An infinite octahedral (1T) layer of SiSe₂, with a cell of 6.8 bohr and model ions

The sheet has two axes of 6.8 bohr at 120°, and each cell holds Si at (0, 0, 0) and Se at ±(1/3, 2/3, 2.55), given as two fractions of those axes and a height z in bohr. The atoms are clamped model ions, with Z = 4, r_c = 1 for Si, and Z = 6, r_c = 0.85 for Se. They repel as point charges, and attract an electron by −Z[erf(2r/r_c + 2) + erf(2r/r_c − 2)]/2r. Electrons, N = 16 per cell, move in all of three-dimensional space with kinetic energy p²/2 and repulsion 1/r (atomic units). Bound the ground-state energy per cell, e, in the limit of large periodic supercells. Then do the same for a second geometry (sheet of corner-sharing squares), with N = 16. That sheet has two perpendicular axes of 8.7 bohr, and each cell holds Si at (0, 0, 0) and Se at (1/2, 0, 0), (0, 1/2, 0), given as two fractions of those axes and a height z in bohr.

Bounds are rounded outwards (lower ones down, upper ones up). Gaps, percentages and bounds on energy differences come from the printed numbers.

From below. Replace the repulsion by erf(r/s)/r with s = 1.5, which is smaller and has a positive Fourier transform. Its energy then lies above its tangent at any reference charge (Onsager). Neutralize each ion by Gaussian clouds ∝ exp(−r²/w²), with the charges Si 2.2 (w = 2.2) + 1.8 (w = 2.3); Se 3.4 (w = 1.8) + 2.6 (w = 1.7). The electrons become independent, and a cloud of charge q adds q erf(r/√(w² + s²))/r to its ion's potential, which makes it short-ranged:

r | 0.4 | 0.9 | 2 | 3 | 4
Si | 1.2 | −0.12 | −0.58 | −0.15 | −0.036
Se | 1.9 | −0.98 | −0.66 | −0.13 | −0.022

The constants per cell are −N/(s√π) = −6.018 for the electrons' self-energy, −16.569 for the clouds', and 1.336 from the leftover repulsions Σqq′ erfc(d/√(w² + w′² + s²))/d between sites at distance d. They come from these pairs, at unrounded d:

pair | d | number per cell | energy
Si–Se | 4.681 | 6 | 1.228
Se–Se | 6.436 | 3 | 0.029
Si–Si | 6.800 | 3 | 0.044
Se–Se | 6.800 | 6 | 0.030
Si–Se | 8.256 | 6 | 0.005
others | – | – | 0.0001

Neumann walls can only lower the levels, so cut space at a centred slab of thickness 15. Outside it the potential exceeds −0.0031, so nothing there lies below the Fermi level, −0.135. Each screened ion's potential is negative from the walls on, so adding its mirror images lowers the potential inside and makes it periodic. Those bands are certified with 1815 cosine and plane waves, where a Schur complement for the others costs 0.0078, and on 100 k-points, where concavity in k costs 0.030. With both allowances they sum to at least −5.355, and the occupied ones, with all but the farthest waves' part of that complement, are:

band | near k = 0 | sampled range | electrons | energy
1 | −0.692 | −0.692 to −0.618 | 2 | −1.297
2 | −0.620 | −0.620 to −0.605 | 2 | −1.217
3 | −0.323 | −0.418 to −0.323 | 2 | −0.761
4 | −0.155 | −0.309 to −0.155 | 2 | −0.558
5 | −0.155 | −0.282 to −0.155 | 2 | −0.484
6 | −0.154 | −0.251 to −0.154 | 2 | −0.409
7 | −0.154 | −0.175 to −0.145 | 2 | −0.314
8 | −0.153 | −0.153 to −0.135 | 2 | −0.282
The energies total −5.322. Concavity, the farthest waves and rounding take off another 0.033.

From above. Take Bloch orbitals that vanish on the walls (1718 waves, periodic parts frozen around each of 25 k-points). Confining the electric field to the slab can only raise its energy (Thomson), which bounds the electrostatics by an Ewald sum over mirror images, whose cores only repel. The freezing damps exchange at separation r by no more than a factor 1 − (r/16)², and what lies beyond is negative and dropped.

trial state | kinetic | ions and Hartree ≤ | exchange ≤ | e ≤ | time
unpolarized | 7.735 | −25.021 | −4.667 | −21.95 | 44 s

The lower bound depends on the clouds as follows, each with its own s. The sums list the three constants in the order above, and gaps are relative to the trial state's exchange energy.

clouds | s | constants + bands | e ≥ | gap to −21.95, over 4.667 | time
points (w = 0) | 2.3 | −3.925 − 21.586 + 0.125 − 4.260 | −29.65 | 165% | 24 s
Si 4 (w = 2.2); Se 6 (w = 1.8) | 1.5 | −6.018 − 16.362 + 1.326 − 5.561 | −26.62 | 100% | 19 s
Si 2.2 (w = 2.2) + 1.8 (w = 2.3); Se 3.4 (w = 1.8) + 2.6 (w = 1.7) | 1.5 | −6.018 − 16.569 + 1.336 − 5.355 | −26.61 | 100% | 24 s

At fixed clouds, s trades two losses, measured here in the best trial state: the dropped repulsion erfc(r/s)/r, mirror images included, and the energy of the density's fluctuations about its mean.

s | dropped repulsion | fluctuations | constants + bands | e ≥
0.68 | 0.389 | 8.95 | −13.275 − 18.554 + 0.773 − 1.392 | −32.45
1 | 0.857 | 5.01 | −9.027 − 17.882 + 0.928 − 2.280 | −28.27
1.5 | 1.97 | 2.51 | −6.018 − 16.569 + 1.336 − 5.355 | −26.61
1.9 | 3.19 | 1.62 | −4.751 − 15.428 + 1.848 − 8.735 | −27.07
2.2 | 4.27 | 1.22 | −4.103 − 14.578 + 2.366 − 11.580 | −27.90

The walls can also be moved in. The spreads are the electrons' uncertified rms z.

slab | potential outside ≥ | e ≥ (Neumann) | spread | e ≤ (Dirichlet) | spread
11 | −0.15 | −26.82 | some at the floor | −21.67 | 2.50
13 | −0.025 | −26.64 | 2.60 | −21.91 | 2.57
15 | −0.0031 | −26.61 | 2.58 | −21.95 | 2.60

So −26.61 ≤ e ≤ −21.95, a gap of 0.291 per electron. Per cell it is 100% of the trial exchange energy and 21% of the upper bound's size. Narrowing the slab to 11 costs 0.21 below and 0.28 above, and there the proved floor outside, which is not sharp, limits the Fermi level. At s = 1.5 the two losses make up 42.3% and 53.9% of the gap, and the band sum's allowances 0.8%, which leaves 3.0% for the rest.

The second sheet. With s = 1.5 and the clouds Si 4 (w = 2.3); Se 6 (w = 1.7), the pair terms include 1.253 from 4 Si–Se at 4.350, 0.050 from 4 Se–Se at 6.152 and 0.002 from 2 Si–Si at 8.700. In a slab of 11, the floor outside is −0.0047 and the bands fill to −0.0806:

band | parity | near k = 0 | sampled range | electrons | energy
1 | even in z | −0.649 | −0.649 to −0.597 | 2 | −1.251
2 | even in z | −0.559 | −0.599 to −0.559 | 2 | −1.168
3 | even in z | −0.335 | −0.474 to −0.335 | 2 | −0.793
4 | even in z | −0.313 | −0.313 to −0.208 | 2 | −0.535
5 | even in z | −0.222 | −0.222 to −0.153 | 2 | −0.363
6 | odd in z | −0.201 | −0.201 to −0.135 | 2 | −0.348
7 | odd in z | −0.096 | −0.140 to −0.096 | 2 | −0.245
8 | even in z | −0.099 | −0.122 to −0.022 | 1.51 | −0.166
9 | even in z | −0.086 | −0.088 to 0.031 | 0.49 | −0.043
The energies total −4.912. Concavity, the farthest waves and rounding take off another 0.044.

trial state | kinetic | ions and Hartree ≤ | exchange ≤ | e ≤ | time
unpolarized | 7.671 | −24.940 | −4.599 | −21.86 | 15 s

clouds | s | constants + bands | e ≥ | gap to −21.86, over 4.599 | time
points (w = 0) | 2.3 | −3.925 − 21.586 + 0.169 − 4.256 | −29.60 | 168% | 6 s
Si 4 (w = 2.3); Se 6 (w = 1.7) | 1.5 | −6.018 − 16.855 + 1.306 − 4.956 | −26.53 | 102% | 3 s
Si 2.2 (w = 2.2) + 1.8 (w = 2.3); Se 6 (w = 1.7) | 1.5 | −6.018 − 16.906 + 1.241 − 4.840 | −26.53 | 102% | 4 s

s | dropped repulsion | fluctuations | constants + bands | e ≥
0.68 | 0.383 | 9.01 | −13.275 − 18.975 + 0.815 − 1.289 | −32.73
1 | 0.841 | 5.06 | −9.027 − 18.253 + 0.955 − 2.108 | −28.44
1.5 | 1.92 | 2.56 | −6.018 − 16.855 + 1.306 − 4.956 | −26.53
1.9 | 3.06 | 1.66 | −4.751 − 15.653 + 1.727 − 8.226 | −26.91
2.2 | 4.04 | 1.26 | −4.103 − 14.764 + 2.136 − 10.932 | −27.67

slab | potential outside ≥ | e ≥ (Neumann) | spread | e ≤ (Dirichlet) | spread
7 | −0.19 | −26.95 | some at the floor | −21.54 | 1.20
9 | −0.032 | −26.56 | 1.36 | −21.81 | 1.30
11 | −0.0047 | −26.53 | 1.35 | −21.86 | 1.34

So −26.53 ≤ e ≤ −21.86, a gap of 0.292 per electron. Per formula unit, the second energy minus the first lies between −4.58 and 4.75, though the upper bounds alone differ by 0.09.